CN¹²⁺ at a bond length of 0.8: a short moment bootstrap, with its complete proof

An electron moves around two fixed nuclei on the z axis: A, of charge 7, at z = −0.4, and B, of charge 6, at z = 0.4. Its distances are a from A and b from B. E is the ground-state energy. In atomic units, without the constant Coulomb energy between A and B,
  H = −∇²/2 + V, with V = −7/a − 6/b.
A large variational calculation gives a computed E, which guides the searches but is not used in the proofs. The task is to bound E from both sides without a basis set, by a proof that can be checked by hand.

Use the prolate spheroidal coordinates λ = 5(a + b)/4 and μ = 5(a − b)/4, and let p = λ² − μ², so that λ ≥ 1, −1 ≤ μ ≤ 1 and V = 5μ/(2p) − 65λ/(2p). The lowest state is unique and has no nodes, so it is a function of λ and μ. With Δ = ∇²,
  |∇λ|² = 25(λ² − 1)/(4p), |∇μ|² = 25(1 − μ²)/(4p), ∇λ·∇μ = 0, Δλ = 25λ/(2p), Δμ = −25μ/(2p).

Let ψ be the lowest state, ⟨X⟩ the mean of X with weight |ψ|², and g = ∇ ln ψ. For any function f, ⟨f(H − E)⟩ = 0, which after integrating by parts reads
  ⟨f|g|²/2 + f(V − E) − Δf/4⟩ = 0.
For any vector field Y, integrating by parts gives
  ⟨Y·g + div Y/2⟩ = 0,
where div(h∇v) = ∇h·∇v + hΔv. Here Y and ∇f must stay bounded near the charges, have no jumps, and grow at most like a power, so that no boundary term is left. The bootstrap keeps a few of these identities, forgets that they come from a wave function, and allows any probability distribution of the configuration and of g that satisfies them. The bound is the lowest energy of any allowed distribution. An identity that this distribution already satisfies can't improve it alone. One that it violates may not either, if other distributions tie with it. To prove a bound, add the identities with multipliers, so that f and Y become sums. Completing the square in g gives
  ⟨f(V − E) − Δf/4 + div Y/2 − |Y|²/(2f)⟩ ≤ 0, provided that f ≥ 0.
So if the function in these brackets is nowhere negative with E₀ in place of E, then (E − E₀)⟨f⟩ ≥ 0, and E ≥ E₀. “Proved” means that this was verified rigorously for all configurations by Bernstein subdivision. Proved bounds are rounded outwards, the window comes from the printed bounds, and its percentage is rounded up. Limits are for ε → 0⁺, and a vanishing probability can still add to a mean that is large there. The distributions are rounded, so they meet even the kept identities only to within about 3% of their terms.

Each round scans a list of 18 simple identities for single additions, taking each f with its matching Y. It also looks for groups, by adding all the identities up to some degree and, if they gain, dropping the least useful in turn. It sets aside additions that gain too little, are numerically doubtful, or would bring more than 6 new identities or 11 in all. Of the rest it keeps the one with the largest estimate of ln(old gap/new gap)/(n + 1), even if another has a better bound. Here n is the number of identities added, and the gap is to the computed E. Any other additions shown are picked afterwards, and only if their bounds are worse and don't nearly tie. The tests on the distributions also come afterwards, and play no part in the choice.

Start with (1) and (2):
  (1) f = 1: ⟨|g|²⟩/2 + 5⟨μ/p⟩/2 − 65⟨λ/p⟩/2 − E = 0.
  (2) Y = ∇λ: ⟨∇λ·g⟩ + 25⟨λ/p⟩/4 = 0.
With f = 1 and Y = 5.6∇λ, E ≥ −98 is proved.
The allowed distribution with the lowest energy is about this one (computed), which no wave function has:
  probability 1 at λ = 1/ε + 1, μ = 0 (far away, in the midplane), with g = −5.6∇λ
  probability 11ε at λ = 1, μ = ε − 1 (at A), with g = −5.6∇λ

Round 1. Some of the candidate identities, tested on this distribution with E = −98:
  (3) Y = μ∇λ: ⟨μ∇λ·g⟩ + 25⟨λμ/p⟩/4 = 0.
    Here the left side is 0 − 34.4 ≈ −34.4.
  (4) Y = μ∇μ: ⟨μ∇μ·g⟩ + 25⟨1/p⟩/8 − 75⟨μ²/p⟩/8 = 0.
    Here the left side is 0 + 17.2 − 51.6 ≈ −34.4.
  (5) Y = λ∇μ: ⟨λ∇μ·g⟩ − 25⟨λμ/p⟩/4 = 0.
    Here the left side is 0 + 34.4 ≈ 34.4.
  (6) Y = ∇μ: ⟨∇μ·g⟩ − 25⟨μ/p⟩/4 = 0.
    Here the left side is 0 + 34.4 ≈ 34.4.
  (7) f = μ: ⟨μ|g|²⟩/2 + 25⟨μ/p⟩/8 − 65⟨λμ/p⟩/2 + 5⟨μ²/p⟩/2 − E⟨μ⟩ = 0.
    Here the left side is 0 − 17 + 179 + 14 + 0 ≈ 176.
Adding identities to those kept so far would give (computed):
  (3): no gain (meaning under about 1% of what is left to gain)
  (4): E ≥ −36
  (5): E ≥ −86
  (6): E ≥ −84
  (3) and (7): E ≥ −92
Keep (4). With f = 1 and Y = 3.1∇λ − 2.8μ∇μ, E ≥ −36.1 is proved.
The allowed distribution with the lowest energy is about this one (computed), which no wave function has:
  probability 1 at λ = 1.173, μ = −0.85 (0.13 from A), with g = −3.1∇λ − 2.38∇μ

Round 2. Some of the candidate identities, tested on this distribution with E = −36.1:
  (5) as above.
    Here the left side is −7.41 + 9.54 ≈ 2.13.
  (7) as above.
    Here the left side is −21.1 − 4.1 + 49.6 + 2.8 − 30.7 ≈ −3.5.
  (3) as above.
    Here the left side is 9.47 − 9.54 ≈ −0.07.
  (8) f = μ²: ⟨μ²|g|²⟩/2 − 25⟨1/p⟩/8 + 75⟨μ²/p⟩/8 − 65⟨λμ²/p⟩/2 + 5⟨μ³/p⟩/2 − E⟨μ²⟩ = 0.
    Here the left side is 17.9 − 4.8 + 10.4 − 42.2 − 2.3 + 26.1 ≈ 5.1.
  (9) Y = μ²∇λ: ⟨μ²∇λ·g⟩ + 25⟨λμ²/p⟩/4 = 0.
    Here the left side is −8.05 + 8.11 ≈ 0.06.
  (6) as above.
    Here the left side is −6.32 + 8.13 ≈ 1.81.
Adding identities to those kept so far would give (computed):
  (5): E ≥ −35.2
  (3) and (7): E ≥ −35.3
  (8) and (9): E ≥ −33.6
  (6): E ≥ −35.1
Keep (8) and (9). Leaving one of them out would give, for example (computed):
  (8) alone: E ≥ −35.5
  (9) alone: no gain
With none left out, the optimum is near f = 1 + 0.762μ² and Y = (2.98 + 2.27μ²)∇λ − 3.91μ∇μ.
The search goes on, and adds identities in two more rounds. A short proof is then sought for each round in turn, from the last back, and this is the latest round that gives one. The best bound proved along the way, by Bernstein subdivision, is E ≥ −32.61, with f = 1 − 0.168λ − 0.371μ + 0.04λ² + 0.288μ² and Y = (2.423 − 1.1μ + 0.92μ²)∇λ + (1 − 0.01λ − 2.624μ)∇μ.

For a short proof, settle for E₀ = −33.8. Try larger and larger scales for the multipliers, rounding them to whole numbers one at a time and optimizing the rest again. The shortest proof found has f = 12 + 9μ² and Y = (36 + 27μ²)∇λ − 47μ∇μ. Then
  Δf = 225(1 − 3μ²)/(2p)
  div Y = −25(47 − 72λ − 141μ² − 54λμ²)/(4p)
  |Y|² = 25(36 + 27μ²)²(λ² − 1)/(4p) + 55225μ²(1 − μ²)/(4p)
  U = f(V − E₀) − Δf/4 + div Y/2 = 0.25(−10(70 − 12μ − 210μ² − 9μ³) − 165λ(4 + 3μ²) + 405.6p(4 + 3μ²))/p
No term of f is negative, so it remains to show that 2fU ≥ |Y|². Multiply by D = 20(λ² − μ²), which is positive:
  2DU = −7000 − 6600λ + 1200μ + 16224λ² + 4776μ² − 4950λμ² + 900μ³ + 12168λ²μ² − 12168μ⁴
  D|Y|² = −162000 + 162000λ² + 33125μ² + 243000λ²μ² − 367250μ⁴ + 91125λ²μ⁴
  N = D(2fU − |Y|²) = 78000 − 79200λ + 14400μ + 32688λ² − 38813μ² − 118800λμ² + 21600μ³ + 49032λ²μ² + 264218μ⁴ − 44550λμ⁴ + 8100μ⁵ + 18387λ²μ⁴ − 109512μ⁶
N/(Df²) is lowest near λ = 1.2, μ = −0.68, so try simple squares, including some that are small there, along with factors that can't be negative in any configuration, and choose among them by linear programming:
  N = 500(1 − μ²)(6 − 13μ²)² + 108(16 + 25μ² + 9μ⁴)(5 − 4λ)² + 6900(1 − 2μ²)²(1 − μ²) + 5(2 + 3μ)²(96 + 31μ⁴) + 413μ²(λ² − 1) + 45(112 + 120μ² + 63μ⁴)(λ − 1)² + 480(1 + μ)³(6 + 13μ²) + 60 + 19λ²μ² + 43μ⁴ + 1193μ⁶
In the final forms, every term is a product of squares and of factors that are nonnegative in the allowed ranges, so N ≥ 0 everywhere, and E ≥ −33.8.

For an upper bound, try ψ = P exp(−S), with S = αλ and P a polynomial. With the parameters optimized (computed), a constant polynomial gives −25.84. Add up to three more terms, one at a time, for as long as each closes at least 5% of the gap to the computed E and leaves the working short.
For the first of them, 10 candidates are tried. The best, and a few of those that do clearly worse, would give:
  λμ: −27.55
  μ²: −29.89
  μ³: −27.52
Keep μ².
The other nine are tried for the next term, and are listed in the same way:
  μ³: −31.32
  λ³: −29.89
  λ²: −29.89
  λμ²: −29.89
Keep μ³.
The other eight are tried for the next term, and are listed in the same way:
  λμ²: −31.32
  μ: −31.88
  λ: −31.32
Keep μ.

Take S = 3λ and P = 1 + 5μ² − 4μ³ − 2μ. By the variational principle E ≤ ⟨WP² + |∇P|²/2⟩/⟨P²⟩, where ⟨X⟩ is now the mean of X with weight exp(−2S). Here
  W = V + ΔS/2 − |∇S|²/2 = 5(45 − 22λ + 4μ − 45λ²)/(8p)
  P² = 1 − 4μ + 14μ² − 28μ³ + 41μ⁴ − 40μ⁵ + 16μ⁶
  |∇P|²/2 = 25(1 − 10μ + 36μ² − 50μ³ − μ⁴ + 60μ⁵ − 36μ⁶)/(2p)
The volume element is proportional to λ² − μ², with μ from −1 to 1 and λ from 1 to ∞. Every integrand is then a polynomial times exp(−kλ), and the integrals Aₙ of λⁿ exp(−kλ) obey Aₙ = A₀ + nAₙ₋₁/k.
With the exact means, ⟨P²⟩ ≈ 11.052 and ⟨WP² + |∇P|²/2⟩ ≈ −352.12, which proves E ≤ −31.86.

Together, −33.8 ≤ E ≤ −31.86, a window of 1.94. The continuum starts at 0, so the state is bound, and the window is at most 6.1% of its binding energy.